An electron in a layer with an electric field and a magnetic field: hypervirial bounds

In effective atomic units, H = −½ d²/dz² + 0.25z + 0.125z² acts in the 1D continuum region 0 < z < 3, with ψ = 0 on both walls. The electric force is 0.25, towards the left wall. A magnetic field B = 0.5 lies in the plane of the walls, and the momentum along them centres its parabola at z = 0. Use moments of the density to locate E, the lowest level, and its force on the wall at z = R = 3, meaning −∂E/∂R at fixed potential.

Bounds, including intermediate ones, are rounded outwards (lower ones down, upper ones up), and the e at which the search starts is rounded down. Gaps come from the printed numbers.

With z = 3x and e = 18E, u = ψ obeys −u″ + Qu = eu, where Q = (27/2)x + (81/4)x². Let ∫u² dx = 1 and w = u′(1)². For g(0) = 0, the commutator with g∂ + ∂g gives ⟨Dg⟩ = g(1)w, where Dg = ½g‴ + 2(e − Q)g′ − Q′g. So
  g = x: w = 2e − (81/2)⟨x⟩ − 81⟨x²⟩
  g = x²: w = 4e⟨x⟩ − (135/2)⟨x²⟩ − (243/2)⟨x³⟩
  g = x³: w = 6e⟨x²⟩ + 3 − (189/2)⟨x³⟩ − 162⟨x⁴⟩
  g = x⁴: w = 8e⟨x³⟩ + 12⟨x⟩ − (243/2)⟨x⁴⟩ − (405/2)⟨x⁵⟩
  g = x⁵: w = 10e⟨x⁴⟩ + 30⟨x²⟩ − (297/2)⟨x⁵⟩ − 243⟨x⁶⟩
  g = x⁶: w = 12e⟨x⁵⟩ + 60⟨x³⟩ − (351/2)⟨x⁶⟩ − (567/2)⟨x⁷⟩
  g = x⁷: w = 14e⟨x⁶⟩ + 105⟨x⁴⟩ − (405/2)⟨x⁷⟩ − 324⟨x⁸⟩
  g = x⁸: w = 16e⟨x⁷⟩ + 168⟨x⁵⟩ − (459/2)⟨x⁸⟩ − (729/2)⟨x⁹⟩
If Dg > 0 inside and g(1) ≤ 0, the two sides have opposite signs, so no level has that e. Dg is linear in e, so checking two energies excludes all between. The windows below are placed knowing the levels, from local-energy bounds.

Since 0.25z + 0.125z² ≥ 0, and the lowest level without it is at least 0.5483, E ≥ 0.5483. The search therefore starts at e = 9.

g = 10x − 55x² + 79x³ − 37x⁴ has g(1) = −3 and
  Dg = e(20 − 220x + 474x² − 296x³) + 237 − 849x + (5805/2)x² − 783x³ − (16605/2)x⁴ + (14985/2)x⁵.
At e = 9 that is 417 − 2829x + (14337/2)x² − 3447x³ − (16605/2)x⁴ + (14985/2)x⁵, which stays above 24 on 0 < x < 1, coming closest near x = 0.76.
At e = 15 that is 537 − 4149x + (20025/2)x² − 5223x³ − (16605/2)x⁴ + (14985/2)x⁵, which stays above 1.3 on 0 < x < 1, coming closest near x = 0.33.
This excludes 9 ≤ e ≤ 15.

g = x − 3x² − 9x³ + 35x⁴ − 38x⁵ + 14x⁶ has g(1) = 0 and
  Dg = e(2 − 12x − 54x² + 280x³ − 380x⁴ + 168x⁵) − 27 + (759/2)x − (2037/2)x² + 2055x³ − (5589/2)x⁴ − (2889/2)x⁵ + 6777x⁶ − 3969x⁷.
At e = 15 that is 3 + (399/2)x − (3657/2)x² + 6255x³ − (16989/2)x⁴ + (2151/2)x⁵ + 6777x⁶ − 3969x⁷, which stays above 2.9 on 0 < x < 1, coming closest near x = 0.65.
At e = 18 that is 9 + (327/2)x − (3981/2)x² + 7095x³ − (19269/2)x⁴ + (3159/2)x⁵ + 6777x⁶ − 3969x⁷, which stays above 0.14 on 0 < x < 1, coming closest near x = 0.33.
This excludes 15 ≤ e ≤ 18.

g = −10x² + 44x³ − 19x⁴ − 161x⁵ + 308x⁶ − 218x⁷ + 56x⁸ has g(1) = 0 and
  Dg = e(−40x + 264x² − 152x³ − 1610x⁴ + 3696x⁵ − 3052x⁶ + 896x⁷) + 132 − 228x − 4155x² + 15537x³ − (55419/2)x⁴ + 37164x⁵ − 14931x⁶ − 43173x⁷ + 57780x⁸ − 20412x⁹.
At e = 29 that is 132 − 1388x + 3501x² + 11129x³ − (148799/2)x⁴ + 144348x⁵ − 103439x⁶ − 17189x⁷ + 57780x⁸ − 20412x⁹, which stays above 0.47 on 0 < x < 1, coming closest near x = 0.52.
At e = 35 that is 132 − 1628x + 5085x² + 10217x³ − (168119/2)x⁴ + 166524x⁵ − 121751x⁶ − 11813x⁷ + 57780x⁸ − 20412x⁹, which stays above 0.96 on 0 < x < 1, coming closest near x = 0.62.
This excludes 29 ≤ e ≤ 35.

Local-energy bounds show that the lowest level is the only one between e = 18 and 29, with the next Δ ≈ 31.8 higher. For each degree of g, linear programs extend chains of excluded windows inwards from those two values until the steps become small, each aimed part of the way to the known level and checked exactly. On what is left, any g with g(1) = 1 puts w between the extremes of Dg.
degree | new windows | e ≥ | e ≤ | gap/Δ | w ≥ | w ≤ | seconds
4 | 0 | 18 | 29 | 0.35 | 0 | 18 | 0.06
6 | 2 | 18 | 29 | 0.35 | 0 | 16 | 0.1
8 | 11 | 20.3 | 21.8 | 0.047 | 6.0 | 8.0 | 0.3
10 | 10 | 21.06 | 21.38 | 0.010 | 7.20 | 7.42 | 0.3
12 | 17 | 21.158 | 21.175 | 5.3e-4 | 7.272 | 7.290 | 0.5
14 | 14 | 21.16822 | 21.16887 | 2.0e-5 | 7.28317 | 7.28385 | 0.6
The best of these give 1.176012 ≤ E ≤ 1.176049, and the force w/(2R³) = w/54 lies between 0.134873 and 0.134887.

The eigenfunction has e ≈ 21.1685, ⟨x⟩ ≈ 0.43213 and ⟨x²⟩ ≈ 0.21669 (uncertified), so the first relation reads w ≈ 42.3370 − 17.5013 − 17.5519 ≈ 7.28.